Can H₆⁵⁺ as a piece of the face-centred cubic lattice hold together at any size?

Nuclei 1–6, each of charge 1, are fixed at (0,0,0), (0,0,2), (0,1,1), (1,0,1), (1,1,2) and (2,2,2), in units of a/√2. An electron in ℝ³, at distances r₁, …, r₆ from them, has H = −½Δ − 1/r₁ − … − 1/r₆ in atomic units. Does its ground energy E(a), plus the nuclear repulsion, ever fall below hydrogen's −0.5? If the charges are multiplied by t, below which t* does some size fall under the scaled atom's −0.5t²?

Bounds are rounded outwards (lower ones down, upper ones up), with coefficients of −1/a² rounded up and sizes after "up to" rounded down. The gap comes from the printed bounds.

The point group Cs makes the sites within {3,4} equivalent. The repulsion is u/a with u = 9/1 + 1/1.41 + 3/1.73 + 1/2 + 1/2.45, which with exact distances is between 12.3 and 12.4. So H₆⁵⁺ can be bound only where B = a(−0.5 − E) exceeds u.

Large a. For any vector field F, ‖∇ψ + Fψ‖² ≥ 0 shows that E is above the least value of W = potential + ½div F − ½F². Take F radial, of size Z(1 − r²/(0.5a)²), within 0.5a of each nucleus Z, and zero elsewhere. There the other charges Z′, at distances xa, attract by at most Φ/a + Gr/a², with Φ = Σ Z′/x and G = Σ Z′/(x(x − 0.5)). So W ≥ −Z²/2 − Φ/a − Gr/a² + (Z²r²/2 − 2Zr)/(0.5a)². Minimizing over r leaves −Z²/2 − Φ/a − (2 + 0.25G/Z)²/(0.5a²). Outside, W is harmonic, and it jumps up on leaving a sphere, so it is no lower. With exact distances and Φ and G rounded up, E is above the least of these:
site 1: Φ = 2/1 + 1/1.41 + 1/1.73 + 1/2.45 ≈ 3.7 and G = 2/(1×0.5) + 1/(1.41×0.914) + 1/(1.73×1.23) + 1/(2.45×1.95) ≈ 5.46, giving −0.5 − 3.7/a − 22.7/a²;
site 2: Φ = 3/1 + 1/1.41 + 1/2 ≈ 4.21 and G = 3/(1×0.5) + 1/(1.41×0.914) + 1/(2×1.5) ≈ 7.11, giving −0.5 − 4.21/a − 28.6/a²;
site 3: Φ = 4/1 + 1/1.73 ≈ 4.58 and G = 4/(1×0.5) + 1/(1.73×1.23) ≈ 8.47, giving −0.5 − 4.58/a − 34/a²;
site 5: Φ = 4/1 + 1/1.73 ≈ 4.58 and G = 4/(1×0.5) + 1/(1.73×1.23) ≈ 8.47, giving −0.5 − 4.58/a − 34/a²;
site 6: Φ = 1/1 + 2/1.73 + 1/2 + 1/2.45 ≈ 3.07 and G = 1/(1×0.5) + 2/(1.73×1.23) + 1/(2×1.5) + 1/(2.45×1.95) ≈ 3.48, giving −0.5 − 3.07/a − 16.5/a².

Small a. E rises with a (Lieb–Simon) from the united atom's −18, so B ≤ u up to a = 12.3/17.5 ≥ 0.7. Birman–Schwinger floors carry that on. They keep 3 shells of Sturmians a site, and overstate the attraction by giving all later shells the next one's strength, 1/4:
E(0.7) ≥ −6.65 covers a ≤ 12.3/6.15, so up to 2.
E(2) ≥ −3.3 covers a ≤ 12.3/2.8, so up to 4.3.
E(4.3) ≥ −2.54 covers a ≤ 12.3/2.04, so up to 6.
From 6 on, the large-a formula gives B ≤ 10.3 ≤ 12.3. So no size of this H₆⁵⁺ is bound. With 1 and 2 shells the steps only get to 2.1 and 4. It takes 3 steps with 3 shells (90 ms) and 2 steps with 4 shells (80 ms).

Charges times t, at size a/t, have t² times the energy and t³ times the repulsion, so t* = sup B/u. (Below it the cluster beats one atom and bare nuclei, though it may still break up in other ways.) The floors below use 9 shells, or where starred Neumann bracketing with a sphere around each nucleus. Between rows E rises, and a²E lies above its chord, being a minimum of functions linear in a. That gives a ceiling on B throughout the stretch from the row before. The last column, from Gaussians, is uncertified.
a | E ≥ | B ≤ | B ≤, throughout | B ≈
0.5 | −8.099 | 3.80 | 4.05 | 3.80
1 | −5.205 | 4.71 | 4.71 | 4.70
1.5 | −3.882 | 5.08 | 5.08 | 5.07
2 | −3.116 | 5.24 | 5.24 | 5.22
2.5 | −2.615 | 5.29 | 5.29 | 5.27
3 | −2.262 | 5.29 | 5.30 | 5.26
4 | −1.801 | 5.21 | 5.30 | 5.15
5 | −1.523 | 5.12 | 5.21 | 4.99
6 | −1.354 | 5.13 | 5.15 | 4.84
8 | −1.197 | 5.58 | 5.58 | 4.66
10 | −1.143 | 6.43 | 6.43 | 4.60
12 | −1.090* | 7.08 | 7.08 | 4.59
15 | −0.9392* | 6.59 | 7.08 | 4.58
Beyond 15, the large-a formula gives B ≤ 6.85. At a = 2.5 a Sturmian trial function has E ≤ −2.599, so B reaches 5.24. The ceiling 7.08 comes from 12 ≤ a ≤ 15, where B is really about 4.58, so most of the slack there is in the floors. So 5.24/12.4 ≤ t* ≤ 7.08/12.3, or t* is in [0.422, 0.576], a gap of 36% of the lower end.